# A lower bound that keeps the on-site repulsion, by freezing one spin at a time: the π electrons of thionitrous acid with its N–S–H angle at 140°

Thionitrous acid (HNOS, SMILES SN=O), with its N–S–H angle set to 140°. Bond lengths in Å: N–O 1.20. We keep 4 electrons in 3 atom-centred combinations of RHF/cc-pVDZ orbitals, and freeze the other 28. They are 1 = p(S), 2 = p(N), 3 = p(O). Only the Coulomb integrals (pp|qq) are kept, and the mean field of the others is included in h.

H = Σ h_pq E_pq + ½ Σ (pq|rs) (E_pq E_rs − δ_qr E_ps), where E_pq = a†_p↑ a_q↑ + a†_p↓ a_q↓. It is defined by these rounded integrals, in millihartree, with h_pq = h_qp and (pq|rs) = (qp|rs) = (rs|pq). Any others are zero.
h11 = −1324, h22 = −1549, h33 = −1570, h12 = −94, h13 = 10, h23 = −168
(11|11) = 476, (11|22) = 282, (11|33) = 200, (22|22) = 753, (22|33) = 393, (33|33) = 811

Proved bounds are rounded outwards, gaps and percentages come from the printed bounds, and a number after “at most” is rounded up. Means, estimates and other approximate numbers below are rounded one at a time, so a list of them can miss its exact total in the last digit, and one that shows as zero may just be small.

The aim is to bound the lowest energy E of 4 electrons from below, by an argument whose matrices have only one row for each orbital. Write n1 = E_11, T12 = E_12 + E_21 and so on, and |A|² = A†A.

## A trial state

For an upper bound use a Gutzwiller state ψ. Start from the determinant with these molecular orbitals, given as unnormalized combinations of orbitals 1 to 3:
two electrons in each of (0, 11, 20) and (10, 2, −1)
Expand it in occupations of the original orbitals, and multiply each term by g_p for every doubly occupied p, with g = (0.6, 0.8, 0.45).
Summing exactly over its 9 determinants gives, for the occupations and the main hops,
⟨n1⟩ ≈ 1.86, ⟨n2⟩ ≈ 0.93, ⟨n3⟩ ≈ 1.22, ⟨T12⟩ ≈ 0.78, ⟨T23⟩ ≈ 1.65
The one-electron part of H has the mean −6160.2 and the repulsion 1981.1, both rounded up, so E ≤ −4179.1.

## Dropping the fluctuations

Measure the charges from round values near their means, δn = n − (1.9, 0.9, 1.2), and let W = ½ Σ (pp|qq) δn_p δn_q, summed over all p and q. Then
H − W = −3110.725 − 163.8 n1 − 240.4 n2 − 268.6 n3 − 94 T12 + 10 T13 − 168 T23
Call the matrix of this one-electron operator F. Its eigenvalues, rounded down and checked exactly, are −435.5, −200.2 and −37.2. The Coulomb matrix (pp|qq) is positive definite, so dropping W and filling the lowest levels gives Onsager's bound, E ≥ −3110.725 − 2·435.5 − 2·200.2 = −4382.125.

That is about 203.0 below the upper bound, and ⟨W⟩ in ψ accounts for 141.4 of it, because hopping keeps the charges fluctuating:
⟨δn1²⟩ ≈ 0.13, ⟨δn2²⟩ ≈ 0.32, ⟨δn3²⟩ ≈ 0.29

## How much on-site repulsion can be kept

The next argument can handle on-site terms ½ u_p δn_p², so take as much of them out of W as leaves the rest a sum of squares. Then Σ u_p c_p² can't exceed Σ (pp|qq) c_p c_q for any charges c that add up to zero. The tightest limits from moving one charge between two orbitals, along with the tightest for each orbital, are
u1 + u2 ≤ 665, u2 + u3 ≤ 778
W is smallest on a pattern of charges near c = (−2, 3, −1), which gives the limit 4 u1 + 9 u2 + u3 ≤ 4550.
Each unit of u_p gains about ½ ⟨δn_p²⟩, and the estimates here use unrounded values. Equal values can go up to about 324, for an estimated gain of 120. By this estimate, it is better to spend where the fluctuation is largest for its coefficient in these limits. Within the limits from every possible c, we maximize a weighted sum of the √(u_p + ū), where ū is the limit for equal values. We try weighting by the fluctuations, and then by how fast each u_p raises the next argument's bound, and keep the u with the higher bound. Tuning numerically gives
u = (384, 276, 496), with an estimated gain of 140.
The δn add up to zero, so eliminate δn3 from W′ = W − ½ Σ u_p δn_p² and complete the square in each of the others in turn. The weights are about 3.5 and 1.9, both positive, so W′ ≥ 0, and dropping it leaves a Hubbard model.

## Freezing one spin at a time

Let z_p = n_p − 1 and s_pσ = 2 a†_pσ a_pσ − 1, which is ±1. Then ½ u_p z_p² = Δ_p (1 + s_p↑ s_p↓), with Δ = u/4. Following Langer and Mattis, give half of this interaction to each spin. The up electrons then move in a potential ±Δ_p that the down electrons set:
K↑ = Σ M_pq (a†_p↑ a_q↑ − ½ δ_pq), with M_pq = f_pq + δ_pq Δ_p s_p↓,
and likewise for K↓. Off the diagonal, f = F. On it, f_pp = F_pp − u_p z̄_p − μ − v_p, where z̄ = z − δn is roughly the mean of z, and μ is a chemical potential, which is tuned, and usually puts zero between the filled and empty eigenvalues of f, or near a half-filled one. The terms v_p z_p are held back to cancel ones that the squares will produce, so v is adjusted to match those, both before and after the squares are rounded. Take
Δ = (96, 69, 124)
z̄ = (0.9, −0.1, 0.2)
μ = −187
v = (−80.4, 9.2, −46.8)
Then f has the diagonal (−242, −35, −134). The constant gains tr F + Σ Δ + ½ Σ u z̄² + μ Σ z, and becomes −3110.725 − 672.8 + 289 + 166.82 − 187 = −3514.705. So
H ≥ K↑ + K↓ − 3514.705 − 80.4 z1 + 9.2 z2 − 46.8 z3

For two vectors χ and φ, let C = Σ χ_p a_p↑ and B = Σ (Mφ)_p a_p↑. The s_p↓ commute with every a_q↑, so B†B + BB† is just |Mφ|², and the terms with six fermion operators cancel between these two squares:
|wC + B|² + |wC† − B†|² = w² |χ|² + |Mφ|² + w ([C†, B] + [B†, C])
If the χ and φ run over dual bases, the commutators add up to 4K↑. Since s² = 1, |Mφ|² = φ·Qφ + 2 Σ Δ_p φ_p (fφ)_p s_p↓, where Q = f² + Δ². So, dividing by 4w and adding the two spins,
K↑ + K↓ ≥ −Σ (w |χ|² + φ·Qφ/w)/2 − Σ r_p z_p, with r_p = Δ_p Σ φ_p (fφ)_p/w,
where the unlabelled sums run over the basis, and each member has its own w > 0. Call the first sum the cost. The lower triangle of Q, rounded, is
1: 76716
2: 24358, 43046
3: 12032, 27452, 61656

## Choosing the basis

The simplest choice makes χ = φ each orbital in turn, with w = √Q_pp. The cost is then about 277 + 207 + 248 = 732, which would give about −4247 if the terms in z still cancelled. That wastes the off-diagonal part of Q. Replacing the basis vector φ⁽ᵏ⁾ by φ⁽ᵏ⁾ − x φ⁽ʲ⁾, and χ⁽ʲ⁾ by χ⁽ʲ⁾ + x χ⁽ᵏ⁾, keeps the bases dual. To second order it is best at x = Q_jk/(w_j (w_j + w_k)), where it gains Q_jk²/(2 w_j w_k (w_j + w_k)). These are the pairs with a Q_jk that is not rounded to zero, or the twelve largest if there are more, worked out from the unrounded Q.

| j, k | x | estimated gain |
| --- | --- | --- |
| 1, 2 | 0.18 | 10.7 |
| 1, 3 | 0.08 | 2.0 |
| 2, 3 | 0.29 | 16.0 |

No basis can bring the cost below the trace of √Q, which is about 703. That is reached when Σ w χχᵀ = √Q, so take the χ from completing squares in √Q, which to first order gives the x above. We choose the basis before the last adjustment of v, and so with a Q slightly different from the one shown. The dual vectors φ form a triangular matrix. Round it to one decimal, move entries below its diagonal by 0.1 where that lowers the cost, and drop those that gain almost nothing. The χ are then the exact duals of the φ, and are shown rounded. Each w is near √(φ·Qφ/|χ|²), and each cost (w |χ|² + φ·Qφ/w)/2 is rounded up.

| φ | χ | φ·Qφ | w | cost |
| --- | --- | --- | --- | --- |
| (1, 0, 0) | (1, 0.2, 0.06) | 76716 | 271 | 283 |
| (−0.2, 1, 0) | (0, 1, 0.3) | 36371 | 183 | 199.2 |
| (0, −0.3, 1) | (0, 0, 1) | 49059 | 222 | 221.5 |

They give r ≈ (−80.94, 8.58, −46.70). Since |z_p| ≤ 1, what is left of Σ (v_p − r_p) z_p is at least −1.3. Hence
E ≥ −3514.705 − 283 − 199.2 − 221.5 − 1.3 = −4219.705
which closes 80% of the gap between Onsager's bound and the upper bound.

## Where the slack is

The lower bound is at most 40.7 below the upper bound. Evaluating each nonnegative part in ψ shows where that slack lies.

| part | slack |
| --- | --- |
| W′, the repulsion that was dropped | 1.1 |
| the squares of the first row | 21.2 |
| the squares of the second row | 4.2 |
| the squares of the third row | 12.2 |
| rounding, and the leftover terms in z | 1.8 |
| rounding of the total and of the rows above | 0.2 |

## Result

So, rounding outwards, −4219.8 ≤ E ≤ −4179.1 is proved for this Hamiltonian. The window is 40.7 millihartree wide. Diagonalizing in floating point gives E ≈ −4179.4, which isn't part of the proof.

# The same method for one C–C σ bond and one unpaired electron of the radical [BH]CC with its C2–C3 bond stretched to 2.10 Å

The radical C₂H₆B (SMILES [BH]CC, with its heavy atoms numbered from the left), with its C2–C3 bond stretched from 1.54 to 2.10 Å. We keep 3 electrons in 3 atom-centred combinations of ROHF/def2-SVP orbitals of the doublet, and freeze the other 20. They are 1 = sp(B), 2 = sp(C2→C3), 3 = sp(C3→C2). Only the Coulomb integrals (pp|qq) are kept, and the mean field of the others is included in h.

H = Σ h_pq E_pq + ½ Σ (pq|rs) (E_pq E_rs − δ_qr E_ps), where E_pq = a†_p↑ a_q↑ + a†_p↓ a_q↓. It is defined by these rounded integrals, in units of 10 millihartree, with h_pq = h_qp and (pq|rs) = (qp|rs) = (rs|pq). Any others are zero.
h11 = −76, h22 = −103, h33 = −94, h12 = 9, h23 = −18
(11|11) = 50, (11|22) = 25, (11|33) = 16, (22|22) = 68, (22|33) = 36, (33|33) = 65

The aim is to bound the lowest energy E of 3 electrons from below, by an argument whose matrices have only one row for each orbital.

## A trial state

For an upper bound use a Gutzwiller state ψ. Start from the determinant with these molecular orbitals, given as unnormalized combinations of orbitals 1 to 3:
two electrons in (−2, 3, 4)
one up electron in (20, 1, 9)
Expand it in occupations of the original orbitals, and multiply each term by g_p for every doubly occupied p, with g = (0.35, 0.95, 0.45).
Summing exactly over its 9 determinants gives, for the occupations and the main hops,
⟨n1⟩ ≈ 1.00, ⟨n2⟩ ≈ 1.00, ⟨n3⟩ ≈ 1.00, ⟨T12⟩ ≈ −0.54, ⟨T23⟩ ≈ 1.75
The one-electron part of H has the mean −309.32 and the repulsion 87.42, both rounded up, so E ≤ −221.90.

## Dropping the fluctuations

Measure the charges from round values near their means, δn = n − (1, 1, 1), and let W = ½ Σ (pp|qq) δn_p δn_q, summed over all p and q. Then
H − W = −168.5 − 10 n1 − 8 n2 − 9.5 n3 + 9 T12 − 18 T23
Its eigenvalues, rounded down and checked exactly, are −28.95, −9.9 and 11.34. The Coulomb matrix (pp|qq) is positive definite, so dropping W and filling the lowest levels gives Onsager's bound, E ≥ −168.5 − 2·28.95 − 9.9 = −236.3.

That is about 14.40 below the upper bound, and ⟨W⟩ in ψ accounts for 10.47 of it, because hopping keeps the charges fluctuating:
⟨δn1²⟩ ≈ 0.06, ⟨δn2²⟩ ≈ 0.32, ⟨δn3²⟩ ≈ 0.29

## How much on-site repulsion can be kept

The next argument can handle on-site terms ½ u_p δn_p², so take as much of them out of W as leaves the rest a sum of squares. Then Σ u_p c_p² can't exceed Σ (pp|qq) c_p c_q for any charges c that add up to zero. The tightest limits from moving one charge between two orbitals, along with the tightest for each orbital, are
u1 + u2 ≤ 68, u2 + u3 ≤ 61
W is smallest on a pattern of charges near c = (−1, 3, −2), which gives the limit u1 + 9 u2 + 4 u3 ≤ 404.
Equal values can go up to about 28.8, for an estimated gain of 9.6. Tuning numerically gives
u = (44, 22, 37), with an estimated gain of 10.1.
The δn add up to zero, so eliminate δn3 from W′ = W − ½ Σ u_p δn_p² and complete the square in each of the others in turn. The weights are about 1.0 and 0.75, both positive, so W′ ≥ 0, and dropping it leaves a Hubbard model.

## Freezing one spin at a time

Take
Δ = (11, 5.5, 9.25)
z̄ = (0, 0, 0)
μ = −9
v = (−0.5, 0.2, −0.2)
Then f has the diagonal (−0.5, 0.8, −0.3). The constant gains tr F + Σ Δ + ½ Σ u z̄² + μ Σ z, and becomes −168.5 − 27.5 + 25.75 = −170.25. So
H ≥ K↑ + K↓ − 170.25 − 0.5 z1 + 0.2 z2 − 0.2 z3

The lower triangle of Q, rounded, is
1: 202
2: 3, 436
3: −162, −9, 410

## Choosing the basis

The simplest choice makes χ = φ each orbital in turn, with w = √Q_pp. The cost is then about 14.2 + 20.9 + 20.2 = 55.3, which would give about −225.6 if the terms in z still cancelled. That wastes the off-diagonal part of Q. These are the pairs with a Q_jk that is not rounded to zero, or the twelve largest if there are more, worked out from the unrounded Q.

| j, k | x | estimated gain |
| --- | --- | --- |
| 1, 2 | 0.01 | 0.00 |
| 1, 3 | −0.33 | 1.32 |
| 2, 3 | −0.01 | 0.00 |

No basis can bring the cost below the trace of √Q, which is about 53.9. That is reached when Σ w χχᵀ = √Q, so take the χ from completing squares in √Q, which to first order gives the x above.

| φ | χ | φ·Qφ | w | cost |
| --- | --- | --- | --- | --- |
| (1, 0, 0) | (1, 0, −0.4) | 202.25 | 13 | 15.32 |
| (0, 1, 0) | (0, 1, 0) | 435.9 | 21 | 20.88 |
| (0.4, 0, 1) | (0, 0, 1) | 312.4 | 18 | 17.68 |

They give r ≈ (−0.47, 0.21, −0.15). Since |z_p| ≤ 1, what is left of Σ (v_p − r_p) z_p is at least −0.09. Hence
E ≥ −170.25 − 15.32 − 20.88 − 17.68 − 0.09 = −224.22
which closes 84% of the gap between Onsager's bound and the upper bound.

## Where the slack is

The lower bound is at most 2.32 below the upper bound.

| part | slack |
| --- | --- |
| W′, the repulsion that was dropped | 0.33 |
| the squares of the first row | 0.77 |
| the squares of the second row | 0.68 |
| the squares of the third row | 0.44 |
| rounding, and the leftover terms in z | 0.09 |
| rounding of the total and of the rows above | 0.01 |

## Result

So −224.22 ≤ E ≤ −221.90 is proved for this Hamiltonian. The window is 2.32 wide (about 23 millihartree). Diagonalizing in floating point gives E ≈ −221.93, which isn't part of the proof.

# The same method for 6 electrons in 5 orbitals of the molecule CCNN=O

The molecule C₂H₆N₂O (SMILES CCNN=O, with its heavy atoms numbered from the left). Bond lengths in Å: C1–C2 1.53; N3–N4 1.30; N4–O 1.23. We keep 6 electrons in 5 atom-centred combinations of RHF/6-31G orbitals, and freeze the other 34. They are 1 = sp(C1→C2), 2 = sp(C2→C1), 3 = p(N3), 4 = p(N4), 5 = p(O). Only the Coulomb integrals (pp|qq) are kept, and the mean field of the others is included in h.

H = Σ h_pq E_pq + ½ Σ (pq|rs) (E_pq E_rs − δ_qr E_ps), where E_pq = a†_p↑ a_q↑ + a†_p↓ a_q↓. It is defined by these rounded integrals, in units of 5 millihartree, with h_pq = h_qp and (pq|rs) = (qp|rs) = (rs|pq). Any others are zero.
h11 = −333, h22 = −381, h33 = −437, h44 = −399, h55 = −377, h12 = −84, h13 = −2, h14 = −1, h15 = 1, h23 = 18, h24 = −1, h34 = −29, h35 = 2, h45 = −32
(11|11) = 156, (11|22) = 97, (11|33) = 47, (11|44) = 33, (11|55) = 25, (22|22) = 160, (22|33) = 63, (22|44) = 41, (22|55) = 29, (33|33) = 140, (33|44) = 71, (33|55) = 47, (44|44) = 152, (44|55) = 75, (55|55) = 160

The aim is to bound the lowest energy E of 6 electrons from below, by an argument whose matrices have only one row for each orbital.

## A trial state

For an upper bound use a Gutzwiller state ψ. Start from the determinant with these molecular orbitals, given as unnormalized combinations of orbitals 1 to 5:
two electrons in each of (50, 46, 0, 3, −1), (−1, 0, −1, 22, 50) and (2, −2, 50, 15, −6)
Expand it in occupations of the original orbitals, and multiply each term by g_p for every doubly occupied p, with g = (0.75, 0.9, 0.6, 0.8, 0.45).
Summing exactly over its 100 determinants gives, for the occupations and the main hops,
⟨n1⟩ ≈ 1.00, ⟨n2⟩ ≈ 1.01, ⟨n3⟩ ≈ 1.71, ⟨n4⟩ ≈ 0.91, ⟨n5⟩ ≈ 1.37, ⟨T12⟩ ≈ 1.95, ⟨T23⟩ ≈ −0.24, ⟨T34⟩ ≈ 1.08, ⟨T45⟩ ≈ 1.52
The one-electron part of H has the mean −2594.719 and the repulsion 925.019, both rounded up, so E ≤ −1669.70.

## Dropping the fluctuations

Measure the charges from round values near their means, δn = n − (1, 1, 1.7, 0.9, 1.4), and let W = ½ Σ (pp|qq) δn_p δn_q, summed over all p and q. Then
H − W = −1319.85 − 13.4 n1 − 19.4 n2 − 29.3 n3 − 38.5 n4 − 31.6 n5 − 84 T12 − 2 T13 − T14 + T15 + 18 T23 − T24 − 29 T34 + 2 T35 − 32 T45
Its eigenvalues, rounded down and checked exactly, are −102.61, −76.52, −32.55, 9.65 and 69.8. The Coulomb matrix (pp|qq) is positive definite, so dropping W and filling the lowest levels gives Onsager's bound, E ≥ −1319.85 − 2·102.61 − 2·76.52 − 2·32.55 = −1743.21.

That is about 73.51 below the upper bound, and ⟨W⟩ in ψ accounts for 61.45 of it, because hopping keeps the charges fluctuating:
⟨δn1²⟩ ≈ 0.40, ⟨δn2²⟩ ≈ 0.41, ⟨δn3²⟩ ≈ 0.22, ⟨δn4²⟩ ≈ 0.36, ⟨δn5²⟩ ≈ 0.29

## How much on-site repulsion can be kept

The next argument can handle on-site terms ½ u_p δn_p², so take as much of them out of W as leaves the rest a sum of squares. Then Σ u_p c_p² can't exceed Σ (pp|qq) c_p c_q for any charges c that add up to zero. The tightest limits from moving one charge between two orbitals, along with the tightest for each orbital, are
u1 + u2 ≤ 122, u2 + u3 ≤ 174, u3 + u4 ≤ 150, u4 + u5 ≤ 162
W is smallest on a pattern of charges near c = (−3, 4, −2, 1, 0), which gives the limit 9 u1 + 16 u2 + 4 u3 + u4 ≤ 1750.
Equal values can go up to about 58.2, for an estimated gain of 49.1. Tuning numerically gives
u = (70, 48, 56, 62, 90), with an estimated gain of 54.6.
The δn add up to zero, so eliminate δn5 from W′ = W − ½ Σ u_p δn_p² and complete the square in each of the others in turn. The weights are about 53, 1.8, 8.9 and 1.1, all positive, so W′ ≥ 0, and dropping it leaves a Hubbard model.

## Freezing one spin at a time

Take
Δ = (17.5, 12, 14, 15.5, 22.5)
z̄ = (0, 0, 0.7, −0.1, 0.4)
μ = −21
v = (−0.1, −0.8, −9.2, 1.4, −12.3)
Then f has the diagonal (7.7, 2.4, −38.3, −12.7, −34.3). The constant gains tr F + Σ Δ + ½ Σ u z̄² + μ Σ z, and becomes −1319.85 − 132.2 + 81.5 + 21.23 − 21 = −1370.32. So
H ≥ K↑ + K↓ − 1370.32 − 0.1 z1 − 0.8 z2 − 9.2 z3 + 1.4 z4 − 12.3 z5

The lower triangle of Q, rounded, is
1: 7428
2: −883, 7531
3: −1420, −449, 2836
4: 115, −428, 1399, 2269
5: 1, −16, 781, 1445, 2712

## Choosing the basis

The simplest choice makes χ = φ each orbital in turn, with w = √Q_pp. The cost is then about 86.2 + 86.8 + 53.3 + 47.6 + 52.1 = 326.0, which would give about −1696.3 if the terms in z still cancelled. That wastes the off-diagonal part of Q. These are the pairs with a Q_jk that is not rounded to zero, or the twelve largest if there are more, worked out from the unrounded Q.

| j, k | x | estimated gain |
| --- | --- | --- |
| 1, 2 | −0.06 | 0.30 |
| 1, 3 | −0.12 | 1.58 |
| 1, 4 | 0.01 | 0.01 |
| 1, 5 | 0.00 | 0.00 |
| 2, 3 | −0.04 | 0.16 |
| 2, 4 | −0.04 | 0.16 |
| 2, 5 | 0.00 | 0.00 |
| 3, 4 | 0.26 | 3.82 |
| 3, 5 | 0.14 | 1.04 |
| 4, 5 | 0.30 | 4.22 |

No basis can bring the cost below the trace of √Q, which is about 313.9. That is reached when Σ w χχᵀ = √Q, so take the χ from completing squares in √Q, which to first order gives the x above.

| φ | χ | φ·Qφ | w | cost |
| --- | --- | --- | --- | --- |
| (1, 0, 0, 0, 0) | (1, −0.1, −0.1, 0.07, 0.02) | 7428 | 85 | 87.27 |
| (0.1, 1, 0, 0, 0) | (0, 1, 0, 0, 0) | 7428 | 86 | 86.19 |
| (0.1, 0, 1, 0, 0) | (0, 0, 1, 0.3, 0.09) | 2626.2 | 49 | 53.71 |
| (−0.1, 0, −0.3, 1, 0) | (0, 0, 0, 1, 0.3) | 1650.5 | 39 | 42.42 |
| (0, 0, 0, −0.3, 1) | (0, 0, 0, 0, 1) | 2049 | 45 | 45.27 |

They give r ≈ (−0.10, −0.84, −9.14, 1.36, −12.35). Since |z_p| ≤ 1, what is left of Σ (v_p − r_p) z_p is at least −0.19. Hence
E ≥ −1370.32 − 87.27 − 86.19 − 53.71 − 42.42 − 45.27 − 0.19 = −1685.37
which closes 79% of the gap between Onsager's bound and the upper bound.

## Where the slack is

The lower bound is at most 15.67 below the upper bound.

| part | slack |
| --- | --- |
| W′, the repulsion that was dropped | 6.90 |
| the squares of the first row | 0.18 |
| the squares of the second row | 0.66 |
| the squares of the third row | 3.15 |
| the squares of the fourth row | 1.33 |
| the squares of the fifth row | 3.27 |
| rounding, and the leftover terms in z | 0.18 |

## Result

So −1685.37 ≤ E ≤ −1669.70 is proved for this Hamiltonian. The window is 15.67 wide (about 78 millihartree). Diagonalizing in floating point gives E ≈ −1669.85, which isn't part of the proof.

# The same method for H₆⁻ on a cubic lattice with spacing 1.90 Å

H₆⁻, on the sites (0,0,0), (0,0,1), (1,0,0), (1,1,0), (2,0,0), (3,0,0) of a cubic lattice with spacing 1.90 Å. We keep all 7 electrons, in 6 atom-centred combinations of ROHF/6-31G orbitals of the doublet. They are 1 = s(H1), 2 = s(H2), 3 = s(H3), 4 = s(H4), 5 = s(H5), 6 = s(H6). Only the Coulomb integrals (pp|qq) are kept, and the mean field of the others is included in h.

H = Σ h_pq E_pq + ½ Σ (pq|rs) (E_pq E_rs − δ_qr E_ps), where E_pq = a†_p↑ a_q↑ + a†_p↓ a_q↓. It is defined by these rounded integrals, in units of 5 millihartree, with h_pq = h_qp and (pq|rs) = (qp|rs) = (rs|pq). Any others are zero.
h11 = −297, h22 = −268, h33 = −330, h44 = −287, h55 = −302, h66 = −245, h12 = −15, h13 = −15, h14 = −2, h15 = 2, h23 = −1, h24 = −1, h25 = 1, h26 = −1, h34 = −13, h35 = −16, h36 = 5, h45 = −2, h56 = −16
(11|11) = 131, (11|22) = 55, (11|33) = 54, (11|44) = 39, (11|55) = 28, (11|66) = 19, (22|22) = 124, (22|33) = 39, (22|44) = 32, (22|55) = 25, (22|66) = 18, (33|33) = 127, (33|44) = 53, (33|55) = 55, (33|66) = 29, (44|44) = 125, (44|55) = 39, (44|66) = 25, (55|55) = 131, (55|66) = 55, (66|66) = 120

The aim is to bound the lowest energy E of 7 electrons from below, by an argument whose matrices have only one row for each orbital.

## A trial state

For an upper bound use a Gutzwiller state ψ. Start from the determinant with these molecular orbitals, given as unnormalized combinations of orbitals 1 to 6:
two electrons in each of (7, −2, 20, 12, 10, −2), (10, 20, 0, −1, −2, 0) and (−1, 2, −1, −2, 10, 20)
one up electron in (−4, 2, −7, 20, −5, 3)
Expand it in occupations of the original orbitals, and multiply each term by g_p for every doubly occupied p, with g = (0.6, 0.25, 0.5, 0.45, 0.6, 0.35).
Summing exactly over its 300 determinants gives, for the occupations and the main hops,
⟨n1⟩ ≈ 1.05, ⟨n2⟩ ≈ 1.12, ⟨n3⟩ ≈ 1.29, ⟨n4⟩ ≈ 1.13, ⟨n5⟩ ≈ 1.11, ⟨n6⟩ ≈ 1.29, ⟨T12⟩ ≈ 1.28, ⟨T13⟩ ≈ 0.75, ⟨T34⟩ ≈ 0.63, ⟨T35⟩ ≈ 1.02, ⟨T56⟩ ≈ 1.30
The one-electron part of H has the mean −2096.01 and the repulsion 898.80, both rounded up, so E ≤ −1197.21.

## Dropping the fluctuations

Measure the charges from round values near their means, δn = n − (1.1, 1.1, 1.3, 1.1, 1.1, 1.3), and let W = ½ Σ (pp|qq) δn_p δn_q, summed over all p and q. Then
H − W = −1285.4 + 10.7 n1 + 3.7 n2 + 30.4 n3 + 10.4 n4 + 20.8 n5 + 17.4 n6 − 15 T12 − 15 T13 − 2 T14 + 2 T15 − T23 − T24 + T25 − T26 − 13 T34 − 16 T35 + 5 T36 − 2 T45 − 16 T56
Its eigenvalues, rounded down and checked exactly, are −13, −1.05, 6.6, 18.84, 28.56 and 53.43. The Coulomb matrix (pp|qq) is positive definite, so dropping W and filling the lowest levels gives Onsager's bound, E ≥ −1285.4 − 2·13 − 2·1.05 + 2·6.6 + 18.84 = −1281.46.

That is about 84.25 below the upper bound, and ⟨W⟩ in ψ accounts for 55.98 of it, because hopping keeps the charges fluctuating:
⟨δn1²⟩ ≈ 0.23, ⟨δn2²⟩ ≈ 0.18, ⟨δn3²⟩ ≈ 0.32, ⟨δn4²⟩ ≈ 0.12, ⟨δn5²⟩ ≈ 0.30, ⟨δn6²⟩ ≈ 0.26

## How much on-site repulsion can be kept

The next argument can handle on-site terms ½ u_p δn_p², so take as much of them out of W as leaves the rest a sum of squares. Then Σ u_p c_p² can't exceed Σ (pp|qq) c_p c_q for any charges c that add up to zero. The tightest limits from moving one charge between two orbitals, along with the tightest for each orbital, are
u1 + u2 ≤ 145, u1 + u3 ≤ 150, u3 + u4 ≤ 146, u3 + u5 ≤ 148, u5 + u6 ≤ 141
W is smallest on a pattern of charges near c = (−2, 1, 3, −1, −3, 2), which gives the limit 4 u1 + u2 + 9 u3 + u4 + 9 u5 + 4 u6 ≤ 1653.
Equal values can go up to about 58.5, for an estimated gain of 41.1. Tuning numerically gives
u = (54, 82, 54, 68, 48, 78), with an estimated gain of 43.5.
With these values, the rest of W is smallest on a pattern of charges near c = (2, −1, −3, 2, 3, −3), which gives the limit 4 u1 + u2 + 9 u3 + 4 u4 + 9 u5 + 9 u6 ≤ 2240.
The δn add up to zero, so eliminate δn6 from W′ = W − ½ Σ u_p δn_p² and complete the square in each of the others in turn. The weights are about 41, 1.8, 14, 6.6 and 1.8, all positive, so W′ ≥ 0, and dropping it leaves a Hubbard model.

## Freezing one spin at a time

Take
Δ = (13.5, 20.5, 13.5, 17, 12, 19.5)
z̄ = (0.1, 0.1, 0.3, 0.1, 0.1, 0.3)
μ = 18
v = (−3.1, −7.9, −0.9, −5.6, −0.4, −8.7)
Then f has the diagonal (−9.6, −14.6, −2.9, −8.8, −1.6, −15.3). The constant gains tr F + Σ Δ + ½ Σ u z̄² + μ Σ z, and becomes −1285.4 + 93.4 + 96 + 7.2 + 18 = −1070.8. So
H ≥ K↑ + K↓ − 1070.8 − 3.1 z1 − 7.9 z2 − 0.9 z3 − 5.6 z4 − 0.4 z5 − 8.7 z6

The lower triangle of Q, rounded, is
1: 732
2: 382, 862
3: 197, 235, 867
4: 243, 64, 215, 544
5: 207, −12, −13, 224, 668
6: −92, 9, 166, −32, 189, 896

## Choosing the basis

The simplest choice makes χ = φ each orbital in turn, with w = √Q_pp. The cost is then about 27.1 + 29.4 + 29.4 + 23.3 + 25.8 + 29.9 = 164.9, which would give about −1235.7 if the terms in z still cancelled. That wastes the off-diagonal part of Q. These are the pairs with a Q_jk that is not rounded to zero, or the twelve largest if there are more, worked out from the unrounded Q.

| j, k | x | estimated gain |
| --- | --- | --- |
| 1, 2 | 0.25 | 1.63 |
| 1, 3 | 0.13 | 0.43 |
| 1, 4 | 0.18 | 0.93 |
| 1, 5 | 0.14 | 0.58 |
| 1, 6 | −0.06 | 0.09 |
| 2, 3 | 0.14 | 0.54 |
| 2, 4 | 0.04 | 0.06 |
| 3, 4 | 0.14 | 0.64 |
| 3, 6 | 0.09 | 0.26 |
| 4, 5 | 0.20 | 0.84 |
| 4, 6 | −0.03 | 0.01 |
| 5, 6 | 0.13 | 0.42 |

No basis can bring the cost below the trace of √Q, which is about 158.3. That is reached when Σ w χχᵀ = √Q, so take the χ from completing squares in √Q, which to first order gives the x above.

| φ | χ | φ·Qφ | w | cost |
| --- | --- | --- | --- | --- |
| (1, 0, 0, 0, 0, 0) | (1, 0.3, 0.13, 0.213, 0.2, −0.068) | 732 | 25 | 29.61 |
| (−0.3, 1, 0, 0, 0, 0) | (0, 1, 0.1, 0.01, −0.108, −0.013) | 699 | 26 | 26.73 |
| (−0.1, −0.1, 1, 0, 0, 0) | (0, 0, 1, 0.1, −0.08, 0.074) | 804 | 28 | 28.67 |
| (−0.2, 0, −0.1, 1, 0, 0) | (0, 0, 0, 1, 0.2, −0.06) | 450 | 21 | 21.68 |
| (−0.2, 0.1, 0.1, −0.2, 1, 0) | (0, 0, 0, 0, 1, 0.2) | 548.5 | 23 | 23.89 |
| (0.1, 0, −0.1, 0.1, −0.2, 1) | (0, 0, 0, 0, 0, 1) | 790 | 28 | 28.11 |

They give r ≈ (−3.03, −7.87, −0.91, −5.53, −0.41, −8.78). Since |z_p| ≤ 1, what is left of Σ (v_p − r_p) z_p is at least −0.27. Hence
E ≥ −1070.8 − 29.61 − 26.73 − 28.67 − 21.68 − 23.89 − 28.11 − 0.27 = −1229.76
which closes 61% of the gap between Onsager's bound and the upper bound.

## Where the slack is

The lower bound is at most 32.55 below the upper bound.

| part | slack |
| --- | --- |
| W′, the repulsion that was dropped | 12.46 |
| the squares of the first row | 2.21 |
| the squares of the second row | 2.93 |
| the squares of the third row | 5.21 |
| the squares of the fourth row | 3.49 |
| the squares of the fifth row | 2.14 |
| the squares of the sixth row | 3.80 |
| rounding, and the leftover terms in z | 0.31 |

## Result

So −1229.76 ≤ E ≤ −1197.21 is proved for this Hamiltonian. The window is 32.55 wide (about 163 millihartree). Diagonalizing in floating point gives E ≈ −1198.11, which isn't part of the proof.